Critical couplings of the finite-range well r(1 − r)², from Birman–Schwinger traces

In the continuum in three dimensions, H = −∇² − g v(r) (ħ = 1, mass ½), with v(r) = r(1 − r)² for r < 1 and v = 0 beyond. Bound states with ℓ = 0 appear at couplings g₁ < g₂ < …. Bound the first two from the sums Tₙ = Σⱼ gⱼ⁻ⁿ, then repeat for ℓ = 1 and for ℓ = 2.

Bounds are rounded outwards (lower ones down, upper ones up). Percentages come from the printed numbers.

At zero energy the radial function is f, with f″ + 2f′/r = −g v f and f(0) = 1. It joins 1/r at r = 1 when the Jost function D(g) = f(1) + f′(1) vanishes. In f = Σ(−g)ⁿfₙ, with f₀ = 1, the step from v fₙ to fₙ₊₁ turns r^p into r^(p+2)/((p + 2)(p + 3)). With D = Σ(−g)ⁿdₙ, so that dₙ₊₁ = ∫₀¹ r v fₙ dr:

v f₀ = r − 2r² + r³
f₁ = r³/12 − r⁴/10 + r⁵/30
d₁ = 1/3 − 1/2 + 1/5 = 1/30 ≈ 0.03333333
v f₁ = r⁴/12 − 4r⁵/15 + 19r⁶/60 − r⁷/6 + r⁸/30
f₂ = r⁶/504 − r⁷/210 + 19r⁸/4320 − r⁹/540 + r¹⁰/3300
d₂ = 1/72 − 4/105 + 19/480 − 1/54 + 1/300 = 29/151200 ≈ 0.0001917989
v f₂ = r⁷/504 − 11r⁸/1260 + 481r⁹/30240 − 233r¹⁰/15120 + 1997r¹¹/237600 − 73r¹²/29700 + r¹³/3300
f₃ = r⁹/45360 − r¹⁰/12600 + 481r¹¹/3991680 − 233r¹²/2358720 + 1997r¹³/43243200 − 73r¹⁴/6237000 + r¹⁵/792000
d₃ = 289/648648000 ≈ 4.455421×10⁻⁷
d₄ ≈ 5.570085×10⁻¹⁰

Decimals are shown rounded, and later steps use unrounded values. D is the determinant Π(1 − g/gⱼ) of a positive kernel, so T₁ = d₁, T₂ = d₁T₁ − 2d₂, and so on by Newton's identities:

T₂ = 1/900 − 29/75600 = 11/15120 ≈ 0.0007275132
T₃ = 11/453600 − 29/4536000 + 289/216216000 = 83/4324320 ≈ 0.00001919377
T₄ ≈ 6.397923×10⁻⁷ − 1.395363×10⁻⁷ + 1.485140×10⁻⁸ − 2.228034×10⁻⁹ ≈ 5.128794×10⁻⁷

Positivity means Tₙ^(−1/n) < g₁ < Tₙ₋₁/Tₙ. By Bonferroni's inequalities, the first zero of D cut off at order n is a lower bound for odd n and an upper one for even n. A validated node count gives 37.36938 < g₁ < 37.36939, and brackets give each printed bound's relative error, from the middle of that interval.

n | Tₙ^(−1/n) | Tₙ₋₁/Tₙ | zero at order n
1 | 30.0 (20%) | none | 30.0 (20%)
2 | 37.07 (0.80%) | 45.9 (23%) | 38.6 (3.3%)
3 | 37.349 (0.055%) | 37.91 (1.4%) | 37.318 (0.14%)
4 | 37.3676 (0.0048%) | 37.424 (0.15%) | 37.3709 (0.0041%)

Four traces also define a 2×2 Ritz problem, (T₁ − gT₂)(T₃ − gT₄) = (T₂ − gT₃)², or g² − 662.8029g + 23385.95 = 0. Its roots G₁ ≈ 37.393 and G₂ ≈ 625.41 give g₁ ≤ 37.393, 2.3 times closer than T₃/T₄, and g₂ ≤ 626. Taking G₂⁻⁴ ≈ 6.54×10⁻¹² out of T₄ raises that trace's bound from 37.36768 to g₁ ≥ 37.36780, which removes 7.0% of its error. Taking G₁⁻² ≈ 0.00071519 out of T₂ gives g₂ ≥ 284, which is 12% below the node count's g₂ ≈ 323.34.

For ℓ = 1, the divisor is (p + 2)(p + 5) and D = f(1) + f′(1)/3:
v f₀ = r − 2r² + r³
f₁ = r³/18 − r⁴/14 + r⁵/40
d₁ = 1/9 − 1/6 + 1/15 = 1/90 ≈ 0.01111111
v f₁ = r⁴/18 − 23r⁵/126 + 563r⁶/2520 − 17r⁷/140 + r⁸/40
f₂ = r⁶/972 − 23r⁷/8820 + 563r⁸/221760 − 17r⁹/15120 + r¹⁰/5200
d₂ = 1/324 − 23/2646 + 563/60480 − 17/3780 + 1/1200 = 247/6350400 ≈ 0.00003889519
d₃ ≈ 6.584807×10⁻⁸, d₄ ≈ 6.543012×10⁻¹¹
T₂ = 1/8100 − 247/3175200 = 29/635040 ≈ 0.00004566641
T₃ = 29/57153600 − 247/571536000 + 6926299/35062018992000 ≈ 2.727801×10⁻⁷
T₄ ≈ 3.030890×10⁻⁹ − 1.776204×10⁻⁹ + 7.316452×10⁻¹⁰ − 2.617205×10⁻¹⁰ ≈ 1.724611×10⁻⁹
Then g² − 1542.257g + 217458.1 = 0, so 155.18 ≤ g₁ ≤ 157.0 and, from T₂, 443 ≤ g₂ ≤ 1386.

For ℓ = 2, the divisor is (p + 2)(p + 7) and D = f(1) + f′(1)/5:
v f₀ = r − 2r² + r³
f₁ = r³/24 − r⁴/18 + r⁵/50
d₁ = 1/15 − 1/10 + 1/25 = 1/150 ≈ 0.006666667
v f₁ = r⁴/24 − 5r⁵/36 + 311r⁶/1800 − 43r⁷/450 + r⁸/50
f₂ = r⁶/1584 − 5r⁷/3024 + 311r⁸/187200 − 43r⁹/56700 + r¹⁰/7500
d₂ = 1/720 − 1/252 + 311/72000 − 43/20250 + 1/2500 = 377/22680000 ≈ 0.00001662257
d₃ ≈ 2.192810×10⁻⁸, d₄ ≈ 1.792460×10⁻¹¹
T₂ = 1/22500 − 377/11340000 = 127/11340000 ≈ 0.00001119929
T₃ = 127/1701000000 − 377/3402000000 + 10678379/162324162000000 ≈ 2.962908×10⁻⁸
T₄ ≈ 1.9752722×10⁻¹⁰ − 1.8616111×10⁻¹⁰ + 1.4618730×10⁻¹⁰ − 7.169840×10⁻¹¹ ≈ 8.585501×10⁻¹¹
Then g² − 2876.161g + 862136.3 = 0, so 328.5 ≤ g₁ ≤ 340.0 and, from T₂, 626 ≤ g₂ ≤ 2537.

In these two cases node counts give g₁ ≈ 155.42 and 330.55, and g₂ ≈ 558.36 and 848.94, so g₂/g₁ goes from 8.65 to 3.59 and 2.57. Bargmann's 1/T₁ now falls short of g₁ by 42% and 55%, and T₂^(−1/2) by 4.8% and 9.6%. These intervals don't order the second ℓ = 0 level and the first ℓ = 2 level, which the node count puts at g ≈ 323.34 and 330.55.